Coupled CH₃ and SiD₃ tops in methoxysilane

In methoxysilane (SMILES CO[SiH3]), top 1 is a CH₃ on O and top 2 a SiD₃ on O. Let φᵢ be top i's angle from the potential's minimum, right-handed about the bond that points out to it. With pᵢ = −i∂/∂φᵢ, yᵢ = 1 − cos 3φᵢ and sᵢ = sin 3φᵢ, the model on the torus is, in cm⁻¹,

H = 6.8p₁² + 3.42p₂² − 3.4p₁p₂ + 109y₁ + 233y₂ − 64y₁y₂ + 65s₁s₂.

The potential was fitted to MP2/def2-TZVPP energies of relaxed structures (rms error 4 cm⁻¹), and the kinetic terms come from the moments of inertia; the rounded numbers define H. Each pᵢ is conserved modulo 3. Let E(σ₁,σ₂) be the lowest level with pᵢ ≡ σᵢ, and bound E(0,0), E(1,0), E(0,1), E(1,1) and E(1,−1) well enough to order them. All claims are about this model, not about experiment.

Bounds, including derived ones and the separated tops' levels, are rounded outwards (lower ones down, upper ones up), unless marked ≈. The percentage comes from the printed numbers.

First separate the tops, using −3.4p₁p₂ ≥ −1.7(p₁² + p₂²), −64y₁y₂ ≥ −32(y₁² + y₂²) and 65s₁s₂ ≥ −32.5(s₁² + s₂²), with y² = 2y − s². Then H ≥ h₁ + h₂, with h₁ = 5.1p₁² + 45y₁ − 0.5s₁² and h₂ = 1.72p₂² + 169y₂ − 0.5s₂². Plane waves with a bounded tail give their two lowest levels from below: h₁ has 27.97 and 86.913 for σ = 0, and 29.052 and 74.368 for σ = ±1; h₂ has 35.08 and 103.151 for σ = 0, and 35.08 and 103.151 for σ = ±1. The sum of the two tops' lowest levels bounds a sector's lowest level. The smaller sum with one top excited, β, bounds its next level.

sector | separable bound | β
(0,0) | 63.05 | 121.993
(1,0) | 64.132 | 109.448
(0,1) | 63.05 | 121.993
(1,1) | 64.132 | 109.448
(1,−1) | 64.132 | 109.448

Against the upper bound E(0,0) ≤ 102.286191 found below, this is 39.2 too low (38% of E(0,0), in 500 ms), whereas the product state closest to the last Ritz vector below gives E(0,0) ≤ 109.0, 6.7 higher. Switching on one coupling at a time (uncertified), −3.4p₁p₂ moves the level by −1.6 and leaves a slack of 21; −64y₁y₂ moves the level by −2.4 and leaves a slack of 8.0; 65s₁s₂ moves the level by −1.4 and leaves a slack of 18.

In waves with pᵢ = σᵢ + 3kᵢ, the diagonal is the kinetic energy plus 278, and the elements for a step in (p₁, p₂) are −22.5 for ±(3, 0), −84.5 for ±(0, 3), −32.25 for ±(3, 3) and 0.25 for ±(3, −3). Keep |kᵢ| ≤ M. The Ritz vector's mean and variance, evaluated exactly, go into Temple's inequality with β. In the table it first beats the separable bound at M = 3, where it is 102.436 − 83.402/(121.993 − 102.436) ≈ 98.17 for E(0,0). Differences between sectors are taken before the levels' bounds are rounded.

M | E(0,0) | E(1,0) − E(0,0) | E(0,1) − E(0,0) | E(1,1) − E(1,−1) | time
1 | no bound | no bound | no bound | no bound | –
2 | [47, 106] | [−246, 58] | [−68, 59] | [−334, 346] | 20 ms
3 | [98.1, 102.5] | [−13, 5] | [−6, 5] | [−18, 18] | 40 ms
4 | [102.12, 102.30] | [−0.24, 0.39] | [−0.28, 0.17] | [−0.9, 0.9] | 60 ms
5 | [102.2833, 102.2863] | [0.221, 0.233] | [−0.0060, 0.0033] | [−0.019, 0.018] | 200 ms
6 | [102.286162, 102.286192] | [0.22960, 0.22972] | [0.00022, 0.00033] | [−0.00040, 0.00004] | 100 ms
7 | [102.286190, 102.286191] | [0.22968, 0.22969] | [0.00029334, 0.00029401] | [−0.0001833, −0.0001804] | 200 ms
8 | [102.286190, 102.286191] | [0.22968, 0.22969] | [0.00029383, 0.00029384] | [−0.00018185, −0.00018183] | 200 ms

The sign of E(1,0) − E(0,0) is fixed at M = 5, the sign of E(0,1) − E(0,0) is fixed at M = 6 and the sign of E(1,1) − E(1,−1) is fixed at M = 7. The last row's bounds also put E(1,1) − E(0,1) in [0.22932, 0.22933], E(1,0) − E(1,1) in [6.5774×10⁻⁵, 6.5783×10⁻⁵] and E(1,−1) − E(1,0) in [0.00011605, 0.00011607], so the order in methoxysilane is E(0,0) < E(0,1) < E(1,1) < E(1,0) < E(1,−1). The splitting E(1,0) − E(0,0) is 6.8856 to 6.8860 GHz. For independent tops the splittings would add; here the mean of E(1,±1) departs from that by an amount in [−0.000269, −0.000268]. Alone, and uncertified, −3.4p₁p₂ would make E(1,1) − E(1,−1) equal to −8.6×10⁻⁶, and 65s₁s₂ to −3.9×10⁻⁸.

Gaps and ratios use the printed bounds unless stated. Intermediate decimals and uncertified values are each rounded from full precision. The conclusions use the row M = 8.